Free energy of the spin-½ transverse-field Ising antiferromagnet on the honeycomb lattice at T = 2

The infinite honeycomb lattice has sites A and B in each cell (x,y). The bonds are A–B, A–B(−1,0), A–B(0,−1) and their translates, where a bare letter means cell 0. Each site has Pauli matrices X, Y, Z, and H is the sum of XᵢXⱼ over bonds and −3 Zᵢ over sites. Bound f = −T ln tr e^(−H/T) per site.

Bounds are rounded outwards (lower ones down, upper ones up). Gaps and their scale Δ come from the printed numbers, and Δ is rounded up.

Cover the lattice with copies of a tile of N sites. The product of their Gibbs states gives Nf ≤ −T ln tr e^(−H_tile/T) + ⟨cut bonds⟩ (Gibbs–Bogoliubov). For a lower bound, put bonds related by H's symmetries in one class, and divide each coupling in the tile by the share of its class that the tiles keep. H is then the mean of that tiling's symmetric images, and as f is concave in H, Nf is at least the scaled tile's free energy.

The tile 1 = A, 2 = B has these levels.
even number of ↓: on ↑↑, ↓↓, [−6, 1; 1, 6] gives −√37, √37
odd number of ↓: on ↑↓, ↓↑, [0, 1; 1, 0] gives −1, 1
The trace is e^(3.04138) + e^(1/2) + e^(−1/2) + e^(−3.04) ≈ 23.237, and the cut bonds average zero, so f ≤ −3.1457. Scaling 1–2 by 3 makes the trace e^(3.354) + e^(3/2) + e^(−3/2) + e^(−3.35) ≈ 33.36, so f ≥ −3.5074.

The tile 1 = B(0,−1), 2 = A, 3 = B, 4 = A(0,1), repeated by (1,0) and (0,2), has these levels.
even number of ↓: the characteristic polynomial has the factor E⁶ − 155E⁴ + 739E² − 9, and the levels are −12.251, −2.216, −1, −0.110, 0.110, 1, 2.216, 12.251
odd number of ↓: −7.789, −6.678, −5.462, −4.572, 4.572, 5.462, 6.678, 7.789
With them unrounded, the trace is e^(6.125) + e^(3.89) + e^(3.34) + e^(2.73) + e^(2.29) + … ≈ 567.6, so f ≤ −3.1707. Scaling 1–2, 2–3, 3–4 by 2 makes the trace e^(6.504) + e^(4.94) + e^(3.72) + e^(2.57) + e^(2.16) + … ≈ 881.7, so f ≥ −3.3910.

These are the bounds from the most compact tiles found, with times that leave out that search.
N | bonds kept | f ≥ | f ≤ | time
2 | 1 of 3 | −3.5074 | −3.1457 | 0.01 s
4 | 3 of 6 | −3.3910 | −3.1707 | 0.01 s
6 | 6 of 9 | −3.3224 | −3.1959 | 0.02 s
10 | 11 of 15 | −3.3027 | −3.2062 | 0.7 s

Now order the sites by y, then x, then letter. Give each a shield, a few earlier sites, and let h be its bonds to earlier sites plus its field. By strong subadditivity, f is at least the mean over sites of ⟨h⟩ − T[S(site and shield) − S(shield)]. Each term alone is at least −T ln λmax(R), where R is e^(−h/T) traced over the site.
A has the earlier neighbours B(−1,0), B(0,−1), and R has eigenvalues 4.705 (×2), 6.231 (×2). Its shield then grows by B(1,−1), B(2,−1), B(3,−1).
B has the earlier neighbour A, and R = 5.066. Its shield then grows by B(1,−1), B(−1,0), B(2,−1), B(3,−1).
So −ln(6.231 × 5.066) gives f ≥ −3.46. The Markov entropy decomposition instead minimizes that mean over density matrices that agree wherever their images under H's symmetries overlap, with shields grown to k sites. Its gap to the best tiling's f ≤ −3.2062 is given relative to Δ = 1.87, the most that the best lower bound lets f lie below −T ln 2.
k | unknown averages | f ≥ | gap/Δ | time
1 | 12 | −3.2927 | 4.6% | 0.1 s
2 | 22 | −3.2644 | 3.1% | 0.1 s
3 | 60 | −3.2539 | 2.6% | 0.2 s
4 | 392 | −3.2523 | 2.5% | 1 s
5 | 1695 | −3.2523 | 2.5% | 24 s

These are some uncertified averages in the density matrices that attain those bounds, with a dash where none of them holds the sites.
average | k = 1 | k = 2 | k = 5
⟨XX⟩ on A, B | −0.280 | −0.245 | −0.217
⟨Z⟩ on A | 0.819 | 0.835 | 0.846
⟨XX⟩ on B(−1,0), B(0,−1) | 0.417 | 0.171 | 0.071
⟨XX⟩ on A, B(1,−1) | – | −0.359 | −0.044

For comparison, the high-temperature series −T ln 2 − (21/4)T⁻¹ + (91/8)T⁻³ is no bound. It is set beside the bounds on f here.
T | k = 3 ≥ | tiles ≤ | series
8 | −6.181 | −6.157 | −6.179
4 | −3.943 | −3.904 | −3.907
2 | −3.254 | −3.206 | −2.589
1 | −3.155 | −3.098 | 5.432
1/2 | −3.167 | −3.092 | 80.153